An infinite trigonal-prismatic (1H) layer of MgBr₂, with a cell of 7.1 bohr and model ions

The sheet has two axes of 7.1 bohr at 120°, and each cell holds Mg at (0, 0, 0) and Br at (1/3, 2/3, 3), (1/3, 2/3, −3), given as two fractions of those axes and a height z in bohr. The atoms are clamped model ions, with Z = 2, r_c = 1.3 for Mg, and Z = 7, r_c = 0.8 for Br. They repel as point charges, and attract an electron by −Z[erf(2r/r_c + 2) + erf(2r/r_c − 2)]/2r. Electrons, N = 16 per cell, move in all of three-dimensional space with kinetic energy p²/2 and repulsion 1/r (atomic units). Bound the ground-state energy per cell, e, in the limit of large periodic supercells.

Bounds are rounded outwards (lower ones down, upper ones up). Gaps and percentages come from the printed numbers.

From below. Replace the repulsion by erf(r/s)/r with s = 1.4, which is smaller and has a positive Fourier transform. Its energy then lies above its tangent at any reference charge (Onsager). Neutralize each ion by Gaussian clouds ∝ exp(−r²/w²), with the charges Mg 2 (w = 3.2); Br 7 (w = 1.6). The electrons become independent, and a cloud of charge q adds q erf(r/√(w² + s²))/r to its ion's potential, which makes it short-ranged:

r | 0.4 | 0.8 | 2 | 3 | 4
Mg | 0.52 | 0.29 | −0.35 | −0.15 | −0.053
Br | 2.3 | −0.83 | −0.64 | −0.11 | −0.014

The constants per cell are −N/(s√π) = −6.448 for the electrons' self-energy, −21.256 for the clouds', and 1.108 from the leftover repulsions Σqq′ erfc(d/√(w² + w′² + s²))/d between sites at distance d. They come from these pairs, at unrounded d:

pair | d | number per cell | energy
Mg–Br | 5.080 | 6 | 1.017
Br–Br | 6.000 | 1 | 0.012
Mg–Mg | 7.100 | 3 | 0.058
Br–Br | 7.100 | 6 | 0.007
Mg–Br | 8.730 | 6 | 0.013
others | – | – | 0.0008

Neumann walls can only lower the levels, so cut space at a centred slab of thickness 16. Outside it the potential exceeds −0.0016, so nothing there lies below the Fermi level, −0.175. Each screened ion's potential is negative from the walls on, so adding its mirror images lowers the potential inside and makes it periodic. Those bands are certified with 2629 cosine and plane waves, where a Schur complement for the others costs 0.0095, and on 81 k-points, where concavity in k costs 0.034. With both allowances they sum to at least −5.652, and the occupied ones, with all but the farthest waves' part of that complement, are:

band | parity | near k = 0 | sampled range | electrons | energy
1 | even in z | −0.735 | −0.735 to −0.721 | 2 | −1.451
2 | odd in z | −0.717 | −0.717 to −0.705 | 2 | −1.418
3 | even in z | −0.291 | −0.293 to −0.274 | 2 | −0.569
4 | even in z | −0.195 | −0.264 to −0.195 | 2 | −0.506
5 | even in z | −0.195 | −0.259 to −0.195 | 2 | −0.442
6 | odd in z | −0.195 | −0.257 to −0.193 | 2 | −0.472
7 | odd in z | −0.177 | −0.232 to −0.177 | 2 | −0.399
8 | odd in z | −0.177 | −0.185 to −0.175 | 2 | −0.360
The energies total −5.617. Concavity, the farthest waves and rounding take off another 0.035.

From above. Take Bloch orbitals that vanish on the walls (2508 waves, periodic parts frozen around each of 25 k-points). Confining the electric field to the slab can only raise its energy (Thomson), which bounds the electrostatics by an Ewald sum over mirror images, whose cores only repel. The freezing damps exchange at separation r by no more than a factor 1 − (r/16)², and what lies beyond is negative and dropped.

trial state | kinetic | ions and Hartree ≤ | exchange ≤ | e ≤ | time
unpolarized | 9.050 | −31.198 | −5.135 | −27.28 | 52 s

The lower bound depends on the clouds as follows, each with its own s. The sums list the three constants in the order above, and gaps are relative to the trial state's exchange energy.

clouds | s | constants + bands | e ≥ | gap to −27.28, over 5.135 | time
points (w = 0) | 2.2 | −4.103 − 26.158 + 0.019 − 5.524 | −35.77 | 165% | 14 s
Mg 2 (w = 3.2); Br 7 (w = 1.6) | 1.4 | −6.448 − 21.256 + 1.108 − 5.652 | −32.25 | 97% | 13 s

At fixed clouds, s trades two losses, measured here in the best trial state: the dropped repulsion erfc(r/s)/r, mirror images included, and the energy of the density's fluctuations about its mean.

s | dropped repulsion | fluctuations | constants + bands | e ≥
0.63 | 0.438 | 9.58 | −14.329 − 24.034 + 0.851 − 1.301 | −38.82
0.98 | 1.06 | 4.87 | −9.211 − 22.910 + 0.939 − 2.425 | −33.61
1.4 | 2.13 | 2.62 | −6.448 − 21.256 + 1.108 − 5.652 | −32.25
1.8 | 3.40 | 1.62 | −5.015 − 19.586 + 1.341 − 9.585 | −32.85
2.1 | 4.46 | 1.19 | −4.299 − 18.363 + 1.580 − 12.726 | −33.81

The walls can also be moved in. The spreads are the electrons' uncertified rms z.

slab | potential outside ≥ | e ≥ (Neumann) | spread | e ≤ (Dirichlet) | spread
12 | −0.12 | −32.42 | 3.17 | −27.06 | 3.03
14 | −0.016 | −32.28 | 3.12 | −27.25 | 3.09
16 | −0.0016 | −32.25 | 3.10 | −27.28 | 3.11

So −32.25 ≤ e ≤ −27.28, a gap of 0.311 per electron. Per cell it is 97% of the trial exchange energy and 18% of the upper bound's size. Narrowing the slab to 12 costs 0.17 below and 0.22 above. At s = 1.4 the two losses make up 42.9% and 52.7% of the gap, and the band sum's allowances 0.9%, which leaves 3.5% for the rest.